Ground state of 4 logarithmic charges on the interval (−1, 1) beside 3 fixed charges

4 classical unit charges move on the interval (−1, 1), with the pair energy −ln|x − x′|. Each also has the energy U(x) = −(1/2) ln|x + 1| − 2 ln|x| − (1/2) ln|x − 1|, from a charge 1/2 fixed at −1, a charge 2 fixed at 0 and a charge 1/2 fixed at 1. Find the lowest energy E₀, and how many charges lie on each side of 0.

Bounds, including the cost of any other n, are rounded outwards (lower ones down, upper ones up). Gaps come from the printed bounds.

With the order fixed, and the number n of charges left of 0, every term is convex, so the energy lies above its tangent plane and a stationary point is that sector's minimum. Following Stieltjes, let y = Π(x − x_i). The force on x_i from the other mobile charges is y″/(2y′), and must equal U′ = −(1/2)/(x + 1) − 2/x − (1/2)/(x − 1). So (x³ − x)y″ + (6x² − 4)y′ vanishes at all 4 zeros of y, and is a multiple of y. The leading power fixes the factor as 36x + λ, with λ still free.

Moving 36xy to the left leaves a tridiagonal eigenvalue problem for λ:
1 ↦ −36x
x ↦ −30x² − 4
x² ↦ −22x³ − 10x
x³ ↦ −12x⁴ − 18x²
x⁴ ↦ −28x³
The leading minors of λ minus this matrix, by the three-term recursion, are
λ
λ² − 144
λ³ − 444λ
λ⁴ − 840λ² + 57024
λ⁵ − 1176λ³ + 206208λ

The last has 5 real roots. Each gives a y with a different n, as isolating its zeros in interval arithmetic shows, so every sector is covered. Σx and E use the unrounded zeros.
λ | Σx | zeros | n | E, at least
−31.009 | −2.584 | −0.96, −0.799, −0.551, −0.275 | 4 | 12.7329
−14.644 | −1.22 | −0.948, −0.74, −0.42, 0.887 | 3 | 7.0817
0 | 0 | −0.929, −0.64, 0.64, 0.929 | 2 | 5.310182
14.644 | 1.22 | −0.887, 0.42, 0.74, 0.948 | 1 | 7.0817
31.009 | 2.584 | 0.275, 0.551, 0.799, 0.96 | 0 | 12.7329
Each sector attains its E, so 5.310182 ≤ E₀ ≤ 5.310183, with n = 2. Any other n costs at least 1.7 more. For n = 2, y ≈ x⁴ − 1.273x² + 0.3535.

Cluster bounds, for comparison. Averaging over all subsets of m charges, E is 12/(m(m − 1)) times the mean energy of a subset in the weaker field tU, with t = (m − 1)/3. The same equation gives a subset's minimum. The last column is the gap per pair, relative to the unit coupling.
m | t | best positions | minimum | factor | lower bound | gap
2 | 1/3 | −0.882, 0.882 | 0.10141 | 6 | 0.608 | 78%
3 | 2/3 | −0.93, −0.547, 0.886 | 2.36399 | 2 | 4.727 | 9.7%